Rydberg blockade on a king's graph with vacancies (20 atoms), at detuning Δ = 2

20 atoms sit on a square grid of spacing 1 (dots are empty):
  1  2  .  .  3  4
  5  .  6  7  .  .
  .  8  9 10 11 12
 13 14  . 15 16  .
  . 17 18 19 20  .
A radius of 1.6 blockades 40 pairs. No such pair may be doubly excited. In units of half the Rabi frequency, H = −Σ σˣᵢ − Δk on the allowed configurations, where k counts excited atoms and Δ = 2. Bound the lowest energy E₀.

Bounds, including those on Hψ/ψ, ⟨k⟩ and the cliques' levels, are rounded outwards (lower ones down, upper ones up). Widths come from the printed bounds.

Keeping the blockade only inside the cliques {1,2,5}, {3,4}, {6,7,9,10}, {8,13}, {11,12}, {14,17,18}, {15,16,19,20} enlarges the space, which can only lower the energy. Each clique is then a superatom whose drive grows as √size, with lowest level −(2 + √(4 + 4×4))/2 > −3.237, −(2 + √(4 + 4×3))/2 = −3 and −(2 + √(4 + 4×2))/2 > −2.733, so E₀ ≥ −2×3.237 − 2×3 − 3×2.733 = −20.673.

Off-diagonal elements are ≤ 0, so E₀ ≥ min Hψ/ψ for any ψ > 0 (Barta). The N(k) configurations with k excitations leave at most F(k) atoms free to be excited. Take ψ = 1ᵏ. Then Hψ/ψ (last column) is lowest for an excited set that leaves the most free:
k | N | such a set | its free atoms | F | −k − 2k − F ≥
0 | 1 | {} | {1…20} | 20 | −20
1 | 20 | {4} | {1,2,5…20} | 18 | −21
2 | 150 | {1,4} | {6…20} | 15 | −21
3 | 544 | {1,4,12} | {6…10,13,14,15,17,18,19,20} | 12 | −21
4 | 1018 | {1,4,12,20} | {6…10,13,14,17,18} | 9 | −21
5 | 959 | {4,12,13,18,20} | {1,2,5,6,7,9,10} | 7 | −22
6 | 402 | {1,4,12,13,18,20} | {6,7,9,10} | 4 | −22
7 | 49 | {1,3,6,11,13,18,20} | {} | 0 | −21
So this ψ gives E₀ ≥ −22.00. From above, ψ = 1.4ᵏ weights the rows by N×1.96ᵏ ≈ 1, 39.2, 576, 4096, 15,024, 27,740, 22,791, 5445. The unrounded weights give ⟨k⟩ ≥ 5.113, so E₀ ≤ −(2 + 2/1.4)⟨k⟩ ≤ −17.53.

Now let ψ be any function of k. Barta gives E₀ ≥ −21.63 if every ratio r(k) = ψ(k+1)/ψ(k) has F(k)r(k) ≤ 21.63 − 2k − k/r(k−1). Rounding each down:
  r(0) = 21.63/20 → 1.081
  r(1) = (21.63 − 2 − 1/1.081)/18 → 1.039
  r(2) = (21.63 − 4 − 2/1.039)/15 → 1.047
  r(3) = (21.63 − 6 − 3/1.047)/12 → 1.063
  r(4) = (21.63 − 8 − 4/1.063)/9 → 1.096
  r(5) = (21.63 − 10 − 5/1.096)/7 → 1.009
  r(6) = (21.63 − 12 − 6/1.009)/4 → 0.92
and finally 21.63 − 14 − 7/0.92 ≈ 0.021 ≥ 0. This is a tridiagonal eigenproblem with squared off-diagonals (k+1)F(k) = 20, 36, 45, 48, 45, 42, 28. Rayleigh's upper bound replaces F(k) by its mean (k+1)N(k+1)/N(k), giving 20, 2²×150/20 ≈ 30.0, 3²×544/150 ≈ 32.6, 4²×1018/544 ≈ 29.9, 5²×959/1018 ≈ 23.6, 6²×402/959 ≈ 15.1, 7²×49/402 ≈ 5.97.

Barta's and Rayleigh's bounds, each optimized separately, with parameters counted after symmetry and widths relative to the 4.6645 that driving provably gains below −14:
  ψ(k), from the two tridiagonal eigenvalues (7 parameters): [−21.6230, −17.6110], 86%
  a factor per excited atom (20 parameters, 0.1 s): [−20.2675, −18.5940], 36%
  × a function of k (26 parameters, 0.3 s): [−20.0801, −18.5963], 32%
  × a factor per free atom (42 parameters, 1 s): [−19.0405, −18.6516], 8.3%
  × pair factors at distance 2 in the blockade graph (88 parameters, 6 s): [−18.9315, −18.6544], 5.9%
  eigenvector (all 3143 configurations): [−18.6646, −18.6645]

Eigenvectors also give E₀ ≥ −17.3099 at Δ = 1.75 and −20.0715 at 2.25. By concavity in Δ, the ground state's ⟨k⟩ lies between 4(18.6645 − 17.3099) = 5.4184 and 4(20.0715 − 18.6645) = 5.628.